Spin conditions in density-matrix bounds: H₂AlCH, (6e, 7o)

The model geometry, chosen for the triplet, is planar C2v, with these bond lengths in Å: Al–C 1.90; C–H1 1.09; Al–H2, Al–H3 1.59. Angles: Al–C–H1 180°, H2–Al–C 119°. H is the Coulomb Hamiltonian of 6 electrons in the 7 natural orbitals of a CASSCF/def2-SVP solution, averaged equally over ³A₂ and ¹A₁, with 8 inner orbitals (6 a₁, 1 b₁, 1 b₂) kept full. This finite model is defined by its integrals in double precision, and its lower bounds say nothing about the continuum.

Orbitals (C2v labels; main atomic weights):
1 (a₁): σ(Al–H); H2/H3 1s 54%, Al 3s 30%
2 (b₂): σ(Al–H); H2/H3 1s 61%, Al 3p 38%
3 (b₁): π(Al–C); C 2p 85%, Al 3p 13%
4 (b₂): C 2p
5 (a₁): σ*(Al–H); Al 3s 44%, H2/H3 1s 43%
6 (b₂): σ*(Al–H); Al 3p 52%, H2/H3 1s 34%, non-valence 11%
7 (b₁): π*(Al–C); Al 3p 54%, C 2p 13%, non-valence 33%

The determinant Φ with occupations |2211000⟩ and unpaired spins up lies at −281.3200 hartree. E is H's lowest triplet eigenvalue, in millihartree (mEh) from there, and −E will be called the correlation energy. How much does each way of imposing the spin tighten the lower bound, and can the bounds order the triplet and the singlet of this H?

Energy bounds are rounded outwards (lower ones down, upper ones up). The gaps and percentages that follow come from the printed numbers.

⟨H⟩ is linear in the one- and two-electron density matrices (the moments), so its minimum under conditions that every state obeys is a lower bound, here certified in interval arithmetic. The minimizing moments are called the optimum. With annihilators a, occupations n = a†a and their total N, ⟨B†B⟩ ≥ 0 for any linear combination B of monomials aa (D), a†a† (Q) or a†a (G). For aaa (T1) or a†aa (T2), the three-electron terms cancel in ⟨B†B + BB†⟩ ≥ 0. T2′ is ⟨B†B + CC†⟩ ≥ 0, where C is of type a†aa and B adds single annihilators to it.

Full CI (150 ³A₂ functions) gives a state Ψ with the leading weights |2211000⟩ 0.977, |1111110⟩ 0.0085, |2011200⟩ 0.0056, |0211200⟩ 0.0033, |2011020⟩ 0.0017, |0211020⟩ 0.00086 and occupations 1.982, 1.975, 0.999, 1.001, 0.028, 0.015, 0.001. Ψ proves E ≤ −28.699 and is numerically exact, so a lower bound's gap to that is its own slack. The lowest singlet (¹A₁, led by |2220000⟩ 0.838, |2202000⟩ 0.128) is at most 4.994, the lowest quintet (⁵B₁, led by |2111100⟩ 0.895, |1211010⟩ 0.085) is at most 415.9 and the lowest septet (⁷A₁, led by |1111101⟩ 0.961, |1011111⟩ 0.025) is at most 929.1.

With only ⟨X(N − 6)⟩ = 0, for X = 1 or a†a, every spin is admitted. ⟨X(S_z − 1)⟩ = 0 admits every S ≥ 1. ⟨S²⟩ = 2 on spin-averaged moments admits mixtures, such as 2/3 singlet and 1/3 quintet (2/3×0 + 1/3×6 = 2). Those trial states give 2/3×4.994 + 1/3×415.9 ≈ 142.0, which is above E, so this mixture does no harm. One can also fix ⟨S²⟩ together with any S_z of the triplet. In the top component, S_z = 1, which is Ψ's and has 4 ↑ and 2 ↓ electrons, ⟨S₋S₊⟩ = 2 − 1×2 = 0, so ⟨XS₊⟩ = 0 as well.

Lower bounds on E, with gaps over the correlation energy (– was not run):
imposed | moments | DQG | DQG+T1 | DQG+T1+T2′ | seconds | ⟨S²⟩ at DQG
no spin | 209 | −31.84 (11%) | −30.322 (5.7%) | −28.770 (0.25%) | 0.2/0.3/1.1 | 1.93
S², averaged | 209 | −31.75 (11%) | −30.031 (4.6%) | −28.768 (0.24%) | 0.2/0.2/1.1 | 2.00
S_z = 1 alone | 503 | −29.405 (2.5%) | −28.796 (0.34%) | – | 0.4/0.8 | 2.00
S², S_z = 0 | 503 | −31.25 (8.9%) | −29.451 (2.6%) | – | 0.4/0.8 | 2.00
S², S_z = 1, S₊ | 503 | −29.323 (2.2%) | −28.784 (0.30%) | −28.702 (0.010%) | 0.4/0.9/5.2 | 2.00

The top component closes 80% of the averaged DQG gap. In a true triplet, the projection theorem gives that component's n↑, n↓ = n/2 ± 1/2 ⟨s·S⟩ for an orbital with occupation n and spin s. At the DQG optima (uncertified):
orbital | n↑, n↓ in Ψ | top component | averaged n | averaged ⟨s·S⟩ | implied n↑, n↓
1 | 0.991, 0.991 | 0.991, 0.990 | 1.980 | 0.002 | 0.991, 0.989
2 | 0.988, 0.987 | 0.988, 0.986 | 1.974 | 0.001 | 0.988, 0.987
3 | 0.999, 0.000 | 0.999, 0.000 | 1.005 | 1.000 | 1.003, 0.003
4 | 0.999, 0.001 | 0.999, 0.002 | 0.993 | 0.992 | 0.993, 0.001
5 | 0.014, 0.014 | 0.015, 0.013 | 0.029 | 0.007 | 0.018, 0.011
6 | 0.008, 0.007 | 0.008, 0.007 | 0.015 | 0.000 | 0.008, 0.008
7 | 0.001, 0.000 | 0.001, 0.000 | 0.005 | −0.002 | 0.002, 0.004
No triplet has n₃↑ = 1.003.

Even in the top component, the DQG optimum violates T1, for example on orbitals 2 [σ(Al–H)], 4 [C 2p] and 5, 6 [σ*(Al–H)]. Take B₁ = a₅↓a₄↓a₂↑ and B₂ = a₆↓a₅↓a₂↑ (braces are anticommutators).
rounded mean of | Ψ | DQG
{B₁†, B₁} = n₂↑n₄↓n₅↓ + (1−n₂↑)(1−n₄↓)(1−n₅↓) = 1 − n₂↑ − n₄↓ − n₅↓ + n₂↑n₄↓ + n₂↑n₅↓ + n₄↓n₅↓ | 0.0038 | 0.0033
{B₂†, B₂} = n₂↑n₅↓n₆↓ + (1−n₂↑)(1−n₅↓)(1−n₆↓) | 0.0005 | 0.0003
{B₁†, B₂} = −[n₂↑n₅↓ − (1−n₂↑)(1−n₅↓)]a†₄↓a₆↓ = (1 − n₂↑ − n₅↓)a†₄↓a₆↓ | −0.0014 | −0.0020
For B = B₁ + 2B₂, the last column gives ⟨B†B + BB†⟩ = 0.0033 + 4×0.0003 − 4×0.0020 = −0.0035, against 0.0002 in Ψ. Alone, this 2×2 block gives E ≥ −29.309, closing 2.2% of the gap.

There too, the DQG optimum violates T2, for example on orbitals 2 [σ(Al–H)], 3 [π(Al–C)] and 7 [π*(Al–C)]. For B = a†₂↑a₇↑a₃↑, {B†, B} = (1−n₂↑)n₃↑n₇↑ + n₂↑(1−n₃↑)(1−n₇↑) = n₂↑ − n₂↑n₃↑ − n₂↑n₇↑ + n₃↑n₇↑ has the rounded mean 0.0000 in Ψ, but −0.0005 in that optimum. Alone, this inequality gives E ≥ −29.315, closing 1.3% of the gap.

With averaged moments, the DQG optimum violates T1, for example on orbitals 3 [π(Al–C)] and 6 [σ*(Al–H)]. For B = a₆↑a₃↓a₃↑, {B†, B} = n₃↑n₃↓n₆↑ + (1−n₃↑)(1−n₃↓)(1−n₆↑) = 1 − n₃↑ − n₃↓ − n₆↑ + n₃↑n₃↓ + n₃↑n₆↑ + n₃↓n₆↑ has the mean 0.0006 in the averaged Ψ, but −0.0017 in that optimum.

The singlet is bounded with averaged moments and ⟨S²⟩ = 0. With the top component's bounds and the two trial energies, that encloses its height above the triplet.
conditions | singlet ≥ | at least | at most
DQG | 2.39 | 2.39 − (−28.699) = 31.089 | 4.994 − (−29.323) = 34.317
DQG+T1 | 4.251 | 4.251 − (−28.699) = 32.950 | 4.994 − (−28.784) = 33.778
DQG+T1+T2′ | 4.963 | 4.963 − (−28.699) = 33.662 | 4.994 − (−28.702) = 33.696
DQG proves that the triplet is the lower of the two in these orbitals, and the last rung pins the splitting to a width of 0.034, or 0.10% of the trial energies' difference.